Diamagnetism and the Landau bound combined

(a) A particle in the plane has H = Π² + V, where Π = p − A and ħ = 2m = 1. The field curl A is B = 6r² − 1, and V = r⁶/2. Enclose its lowest energy E₀ over all angular momenta.
(b) As in (a), with B = 8r² − 1.

Bounds are rounded outwards (lower ones down, upper ones up). Gaps and percentages come from the rounded numbers as printed.

(a) As [Π₁, Π₂] = iB, Π² − B is a square. By the diamagnetic inequality also Π² ≥ div W − W² for any radial field W, with div W = W′ + W/r. Mixing them in shares θ and 1 − θ gives H ≥ U = V + θB + (1 − θ)(div W − W²).

θ = 1 has U = r⁶/2 + 6r² − 1, and so E₀ ≥ −1.

θ = 0 with W = r³/2 + r has
  U = r⁶/2 + (−r⁶/4 − r⁴ + r² + 2) = r⁶/4 − r⁴ + r² + 2
  U − 2 = r⁶/4 − r⁴ + r² = (1/4)r²(r² − 2)² ≥ 0
so E₀ ≥ 2.

θ = 1/4 with W = r³/3 + 5r/3 has
  U = r⁶/2 + (1/4)(6r² − 1) + (3/4)(−r⁶/9 − 10r⁴/9 − 13r²/9 + 10/3) = 5r⁶/12 − 5r⁴/6 + 5r²/12 + 9/4
  U − 9/4 = 5r⁶/12 − 5r⁴/6 + 5r²/12 = (5/12)r²(r² − 1)² ≥ 0
so E₀ ≥ 9/4 = 2.25.

Upper bound. Take A azimuthal, of size 3r³/2 − r/2. Radial states see the potential 11r⁶/4 − 3r⁴/2 + r²/4. Take ψ = (1 + 2r²)φ with φ = e^(−2r²), so that ψ′/φ = −8r³. Averaging over the normalized φ², ⟨rⁿ⁺²⟩/⟨rⁿ⟩ = (n + 2)/8, so ⟨r²⟩ = 1/4, ⟨r⁴⟩ = 1/8, ⟨r⁶⟩ = 3/32, ⟨r⁸⟩ = 3/32 and ⟨r¹⁰⟩ = 15/128. Then
  norm = ⟨4r⁴ + 4r² + 1⟩ = 1/2 + 1 + 1 = 5/2
  kinetic = ⟨64r⁶⟩ = 6
  potential = ⟨11r¹⁰ + 5r⁸ − 9r⁶/4 − r⁴/2 + r²/4⟩ = 165/128 + 15/32 − 27/128 − 1/16 + 1/16 = 99/64
and E₀ ≤ (6 + 99/64)/(5/2) = 483/160 < 3.02.

So 2.25 ≤ E₀ ≤ 3.02, a gap of 28% of ⟨Π²⟩ (2.77). Numerically (uncertified) E₀ ≈ 2.967. On the same scale the lower bounds −1.00, 2.00 and 2.25 miss it by 143%, 35% and 26%, and the upper by 1.9%.

(b) θ = 1 has U = r⁶/2 + 8r² − 1, and so E₀ ≥ −1.

θ = 0 with W = r³/2 + r has
  U = r⁶/2 + (−r⁶/4 − r⁴ + r² + 2) = r⁶/4 − r⁴ + r² + 2
  U − 2 = r⁶/4 − r⁴ + r² = (1/4)r²(r² − 2)² ≥ 0
so E₀ ≥ 2.

θ = 1/3 with W = r³/5 + 11r/5 has
  U = r⁶/2 + (1/3)(8r² − 1) + (2/3)(−r⁶/25 − 22r⁴/25 − 101r²/25 + 22/5) = 71r⁶/150 − 44r⁴/75 − 2r²/75 + 13/5
  U − 12/5 = 71r⁶/150 − 44r⁴/75 − 2r²/75 + 1/5 = (71/150)r²(r² − 1)² + (9/25)(r² − 25/36)² + 19/720 ≥ 0
so E₀ ≥ 12/5 = 2.4.

Upper bound. Take A azimuthal, of size 2r³ − r/2. Radial states see the potential 9r⁶/2 − 2r⁴ + r²/4. Take ψ = (1 + 4r²/3)φ with φ = e^(−2r²), so that ψ′/φ = −16r³/3 − 4r/3. Averaging over the normalized φ², ⟨rⁿ⁺²⟩/⟨rⁿ⟩ = (n + 2)/8, so ⟨r²⟩ = 1/4, ⟨r⁴⟩ = 1/8, ⟨r⁶⟩ = 3/32, ⟨r⁸⟩ = 3/32 and ⟨r¹⁰⟩ = 15/128. Then
  norm = ⟨16r⁴/9 + 8r²/3 + 1⟩ = 2/9 + 2/3 + 1 = 17/9
  kinetic = ⟨256r⁶/9 + 128r⁴/9 + 16r²/9⟩ = 8/3 + 16/9 + 4/9 = 44/9
  potential = ⟨8r¹⁰ + 76r⁸/9 − 7r⁶/18 − 4r⁴/3 + r²/4⟩ = 15/16 + 19/24 − 7/192 − 1/6 + 1/16 = 305/192
and E₀ ≤ (44/9 + 305/192)/(17/9) = 3731/1088 < 3.43.

So 2.40 ≤ E₀ ≤ 3.43, a gap of 32% of ⟨Π²⟩ (3.24). Numerically (uncertified) E₀ ≈ 3.376. On the same scale the lower bounds −1.00, 2.00 and 2.40 miss it by 135%, 42% and 30%, and the upper by 1.7%.